Ground-state bootstrap of a Kerr oscillator with two-photon driving

A bosonic mode a has, with no cut-off on the number of quanta,
  H = a†²a² − a†a + 3(a†² + a²) − 0.1(a†³a + a†a³).
Bound its lowest eigenvalue E₀ on both sides.

Bounds, including derived ones, are rounded outwards (lower ones down, upper ones up). Widths and growth factors come from the printed numbers, and keep two significant digits.

Means are taken in a ground state, averaged over a → −a and complex conjugation, so they are real. The equation of motion is
  [a, H] = −0.3a†²a + 2a†a² − 0.1a³ + 6a† − a
For y(m, n) = ⟨a†ᵐaⁿ⟩, stationarity is the recursion
  −0.1(m − 3n) y(m + 2, n) + 2(m − n) y(m + 1, n + 1) − 0.1(3m − n) y(m, n + 2) + 0.3n(n − 21) y(m + 1, n − 1) + (m − n)(m + n − 2) y(m, n) − 0.3m(m − 21) y(m − 1, n + 1) + 0.1n(n − 1)(n − 32) y(m, n − 2) − 0.1m(m − 1)(m − 32) y(m − 2, n) = 0
Some of its first cases, as ⟨[O, H]⟩ = 0, are
  O = a²: −0.2⟨a⁴⟩ + 4⟨a†a³⟩ − 0.6⟨a†²a²⟩ + 11.4⟨a†a⟩ + 6 = 0
  O = a†a³: 4⟨a†²a⁴⟩ − 0.8⟨a†³a³⟩ − 6⟨a⁴⟩ + 4⟨a†a³⟩ + 16.2⟨a†²a²⟩ + 17.4⟨a†a⟩ = 0
  O = a⁴: −0.4⟨a⁶⟩ + 8⟨a†a⁵⟩ − 1.2⟨a†²a⁴⟩ + 8⟨a⁴⟩ + 20.4⟨a†a³⟩ + 33.6⟨a²⟩ = 0
  O = a†a⁵: −0.2⟨a†a⁷⟩ + 8⟨a†²a⁶⟩ − 1.4⟨a†³a⁵⟩ − 6⟨a⁶⟩ + 16⟨a†a⁵⟩ + 24⟨a†²a⁴⟩ + 54⟨a†a³⟩ = 0
No operator lowers the ground energy, so ⟨O†[H, O]⟩ ≥ 0:
  O = a: 0.4⟨a†a³⟩ − 2⟨a†²a²⟩ − 6⟨a²⟩ + ⟨a†a⟩ ≥ 0
  O = a†: −0.4⟨a†a³⟩ + 2⟨a†²a²⟩ + 5.4⟨a²⟩ + 3⟨a†a⟩ − 1 ≥ 0
  O = a†a: 0.4⟨a†a³⟩ − 12⟨a²⟩ ≥ 0
  O = a²: 0.8⟨a†²a⁴⟩ − 4⟨a†³a³⟩ − 11.4⟨a†a³⟩ − 6⟨a²⟩ ≥ 0
  O = a†²: −0.8⟨a†²a⁴⟩ + 4⟨a†³a³⟩ + 7.4⟨a†a³⟩ + 24⟨a†²a²⟩ + 25.2⟨a²⟩ + 24⟨a†a⟩ ≥ 0

By themselves, squares O†O with O above degree 2 add nothing, since their leading terms can't cancel. They count in the rows that impose both ⟨O†O⟩ ≥ 0 and ⟨O†[H, O]⟩ ≥ 0. The table has the least and greatest ⟨H⟩ that the constraints allow, for all O up to a degree, from exactly checked semidefinite duals. The width between them is relative to 0.0550, the best upper bound's gain over the best coherent state, whose energy is about −10.2083.

constraints | free moments | lower | upper | width | seconds
squares only | 5 | −10.2955 | none | — | 0.02
both, degree 2 | 6 | −10.2955 | −4.6751 | 100 | 0.04
both, degree 3 | 8 | −10.2947 | −10.2585 | 0.66 | 0.06
both, degree 4 | 10 | −10.263387 | −10.2604 | 0.054 | 0.08
both, degree 5 | 12 | −10.2633207853 | −10.2605 | 0.051 | 0.1
both, degree 6 | 14 | −10.2633207843 | −10.263320763 | 3.9×10⁻⁷ | 0.2

A trial state with 70 oscillator states gives E₀ ≤ −10.2633207842. With constraints left out at degree 5, and a looser tolerance that alone can cost up to 6×10⁻¹⁰, each bound's distance from the opposite end of the best interval, [−10.2633207843, −10.2633207842], grows by the factor in brackets:

restriction | lower | upper
O above degree 2 only annihilates | −10.2952 (×2.9×10⁷) | −8.7297 (×540)
O above degree 2 has at most one creation operator | −10.26350 (×1.6×10⁵) | −10.2602 (×1.1)
⟨O†[H, O]⟩ ≥ 0 only to degree 4, stationarity kept | −10.2633207880 (×3.5) | −10.2604 (×1.0)
⟨O†O⟩ only to degree 4 | −10.2633207859 (×1.5) | −10.2604 (×1.0)

With ⟨H⟩ at most the trial state's energy, the constraints bound other means, beside uncertified values.

mean of | certified at degree 5 | an optimum with squares only
a†a | [2.98877, 2.98879] | 3.07
a†²a² | [8.51894, 8.51895] | 8.45
a†² + a² | [−5.82132, −5.82131] | −5.80

The best coherent state, rounded to a = 1.7i, gives E₀ ≤ −10.2074. On the Fock states |1⟩, |3⟩, |5⟩, |7⟩, |9⟩,
  H = [−1, 2.9√6, 0, 0, 0; 2.9√6, 3, 5.4√5, 0, 0; 0, 5.4√5, 15, 2.5√42, 0; 0, 0, 2.5√42, 35, 13.8√2; 0, 0, 0, 13.8√2, 63],
and the vector (−0.77, 1, −0.65, 0.26, −0.07) gives E₀ ≤ −10.251. The ratio ⟨a†²a²⟩/⟨a†a⟩² is in [0.9536, 0.9537], so the number distribution is narrower than Poisson's.